Order of two Bloch levels at k = (0, 0, 3/2) in a rhombohedral lattice with space group R3̄m

A particle in the infinite continuum has H = −∇² + V, with

V = 0.5 C₁ + 0.3 C₂
C₁ = cos(x + z) + cos(y − z) + cos(x − y − z)
C₂ = cos(2x + 2z) + cos(2y − 2z) + cos(2x − 2y − 2z)

The coordinates are the phases bᵢ·r of the conventional cell's reciprocal basis, so ∇² = ∂x² + ∂x∂y + ∂y² + 0.25∂z², with energies in units of ħ²b₁²/2m. Reciprocal vectors G = (h, j, l) have integer entries with j + l − h divisible by 3, and |G|² = h² + hj + j² + 0.25l².

At Bloch vector k = (0, 0, 3/2), sector A is even under (x, y, z) → (−x + y, y, z), and odd under (−x, −x + y, −z). Sector B is even under (−x + y, y, z) and (−x, −x + y, −z). Bound their lowest levels, E_A and E_B, and Δ = E_B − E_A.

Bounds are rounded outwards (lower ones down, upper ones up). Percentages, and bounds on Δ for this V, come from the printed numbers.

Term by term V ≥ −(0.5×3 + 0.3×3) = −2.4, and subdividing the cell proves V ≥ v = −1.22.

Sector A has symmetrized waves of kinetic energy 0.5625, 1.0625, 2.5625, …, of which eight are needed.

function | kinetic energy t | mean square
f₁ = sin(3z/2) | 0.5625 | 1/2
f₂ = sin(x − z/2) − sin(y + z/2) − sin(x − y + z/2) | 1.0625 | 3/2
f₃ = sin(x + 5z/2) − sin(y − 5z/2) − sin(x − y − 5z/2) | 2.5625 | 3/2
f₄ = [cos(2x − y) + cos(x − 2y) + cos(x + y)] sin(3z/2) | 3.5625 | 3/4
f₅ = sin(2x + z/2) − sin(2y − z/2) − sin(2x − 2y − z/2) | 4.0625 | 3/2
f₆ = sin(2x + 7z/2) − sin(2y − 7z/2) − sin(2x − 2y − 7z/2) | 7.0625 | 3/2
f₇ = sin(3x − 2y − 5z/2) − sin(3x − y + 5z/2) + sin(2x − 3y − 5z/2) − sin(2x + y + 5z/2) − sin(x − 3y + 5z/2) + sin(x + 2y − 5z/2) | 8.5625 | 3
f₈ = sin(3x + 3z/2) − sin(3y − 3z/2) − sin(3x − 3y − 3z/2) | 9.5625 | 3/2

C₁f₁ = −(1/2) f₂ + (1/2) f₃
C₂f₁ = −(1/2) f₅ + (1/2) f₆
Vf₁ = −0.25 f₂ + 0.25 f₃ − 0.15 f₅ + 0.15 f₆
C₁f₂ = −(3/2) f₁ − f₂ − f₄ + (1/2) f₅
C₂f₂ = −(1/2) f₃ + f₄ + (1/2) f₇ + (1/2) f₈
Vf₂ = −0.75 f₁ − 0.5 f₂ − 0.15 f₃ − 0.2 f₄ + 0.25 f₅ + 0.15 f₇ + 0.15 f₈

So f₁ has energy θ = 0.5625, and squared couplings (after normalization) w₂ = 0.25²×3 = 0.1875, w₃ = 0.25²×3 = 0.1875, w₅ = 0.15²×3 = 0.0675 and w₆ = 0.15²×3 = 0.0675. Orthogonal to f₁ and f₂, H ≥ t + v ≥ 2.5625 − 1.22 = 1.3425. So E = 0.077 is a lower bound if the Schur complement of H − E on f₁ and f₂ is nonnegative. Each other function lowers that by at most the product of its couplings over t + v − E, which leaves 1/2 × [[a, b], [b, c]], with
a = 0.4855 − 0.1875/1.2655 − 0.0675/2.7655 − 0.0675/5.7655 ≥ 0.3012
c = 1.4565 − 0.0675/1.2655 − 0.06/2.2655 − 0.1875/2.7655 − 0.135/7.2655 − 0.0675/8.2655 ≥ 1.2821
|b| = |−0.75 + 0.1125/1.2655 + 0.1125/2.7655| ≤ 0.6205
As a > 0 and ac ≥ b², E_A ≥ 0.077. From above, f₁ + u f₂ has energy (0.5625 − 1.5 u + 1.6875 u²)/(1 + 3 u²), and u = 0.58 gives E_A ≤ 0.130.

Sector B starts at t = 0.5625, 1.0625, 2.5625, …, of which eight are needed.

function | t | mean square
g₁ = cos(3z/2) | 0.5625 | 1/2
g₂ = cos(x − z/2) + cos(y + z/2) + cos(x − y + z/2) | 1.0625 | 3/2
g₃ = cos(x + 5z/2) + cos(y − 5z/2) + cos(x − y − 5z/2) | 2.5625 | 3/2
g₄ = [cos(2x − y) + cos(x − 2y) + cos(x + y)] cos(3z/2) | 3.5625 | 3/4
g₅ = cos(2x + z/2) + cos(2y − z/2) + cos(2x − 2y − z/2) | 4.0625 | 3/2
g₆ = cos(2x + 7z/2) + cos(2y − 7z/2) + cos(2x − 2y − 7z/2) | 7.0625 | 3/2
g₇ = cos(3x − 2y − 5z/2) + cos(3x − y + 5z/2) + cos(2x − 3y − 5z/2) + cos(2x + y + 5z/2) + cos(x − 3y + 5z/2) + cos(x + 2y − 5z/2) | 8.5625 | 3
g₈ = cos(3x + 3z/2) + cos(3y − 3z/2) + cos(3x − 3y − 3z/2) | 9.5625 | 3/2

C₁g₁ = (1/2) g₂ + (1/2) g₃
C₂g₁ = (1/2) g₅ + (1/2) g₆
Vg₁ = 0.25 g₂ + 0.25 g₃ + 0.15 g₅ + 0.15 g₆
C₁g₂ = (3/2) g₁ + g₂ + g₄ + (1/2) g₅
C₂g₂ = (1/2) g₃ + g₄ + (1/2) g₇ + (1/2) g₈
Vg₂ = 0.75 g₁ + 0.5 g₂ + 0.15 g₃ + 0.8 g₄ + 0.25 g₅ + 0.15 g₇ + 0.15 g₈

Here θ = 0.5625, and w₂ = 0.25²×3 = 0.1875, w₃ = 0.25²×3 = 0.1875, w₅ = 0.15²×3 = 0.0675 and w₆ = 0.15²×3 = 0.0675. Keeping g₁ and g₂, with E = 0.244 below 2.5625 − 1.22:
a = 0.3185 − 0.1875/1.0985 − 0.0675/2.5985 − 0.0675/5.5985 ≥ 0.1097
c = 3.9555 − 0.0675/1.0985 − 0.96/2.0985 − 0.1875/2.5985 − 0.135/7.0985 − 0.0675/8.0985 ≥ 3.337
|b| = |0.75 − 0.1125/1.0985 − 0.1125/2.5985| ≤ 0.6043
As a > 0 and ac ≥ b², E_B ≥ 0.244. From above, g₁ + u g₂ has energy (0.5625 + 1.5 u + 4.6875 u²)/(1 + 3 u²), and u = −0.22 gives E_B ≤ 0.402.

So far 0.114 ≤ Δ ≤ 0.325, which already puts A lower. Now let P project on a sector's n functions of least kinetic energy, listed above or not. Ritz's upper bound ignores the rest. Schur's lower bound keeps the couplings to them, but lowers V to −1.22 among them. Aronszajn's lowers W = V + 1.22 ≥ 0 to WP(PWP)⁻¹PW, and also bounds the second level, which Temple's inequality needs.

sector | n | Ritz (upper) | Schur | Aronszajn | Temple | (upper − best lower)/splitting | time
A | 1 | 0.57 | −0.39 | −0.25 | no bound | 393% | 5 ms
A | 3 | 0.112 | 0.094 | 0.095 | 0.001 | 8.1% | 5 ms
A | 7 | 0.1067 | 0.0978 | 0.0980 | 0.0292 | 4.2% | 5 ms
A | 16 | 0.098856 | 0.098804 | 0.098805 | 0.097958 | 0.024% | 5 ms
A | 37 | 0.09880900 | 0.09880810 | 0.09880811 | 0.09878115 | 0.00043% | 8 ms
B | 1 | 0.57 | −0.39 | −0.25 | no bound | 393% | 4 ms
B | 3 | 0.344 | 0.292 | 0.298 | 0.211 | 22% | 4 ms
B | 7 | 0.3147 | 0.3063 | 0.3064 | 0.2741 | 4.0% | 4 ms
B | 16 | 0.30772 | 0.30756 | 0.30756 | 0.30614 | 0.077% | 5 ms
B | 37 | 0.30757200 | 0.30757118 | 0.30757118 | 0.30755677 | 0.00039% | 7 ms

Hence 0.20876218 ≤ Δ ≤ 0.20876389, and A is lower. Among all the levels at this k (uncertified), E_A is band 1 and E_B is band 2.

First-order perturbation theory gives Δ = 0, missing the splitting. Second order gives 0.5625 − 0.1875/0.5 − 0.1875/2 − 0.0675/3.5 − 0.0675/6.5 ≈ 0.064 for A, which is provably too low, by about 17% of |Δ|. For B it gives 0.5625 − 0.1875/0.5 − 0.1875/2 − 0.0675/3.5 − 0.0675/6.5 ≈ 0.064, which is provably too low, by about 117% of |Δ|.

With λV in place of V, second order predicts Δ ≈ 0 at every λ.

λ | certified Δ
−1 | [−0.316, −0.315]
0.25 | [0.00980, 0.00981]
0.5 | [0.0565, 0.0566]
1 | [0.208, 0.209]
2 | [0.485, 0.486]
4 | [0.780, 0.781]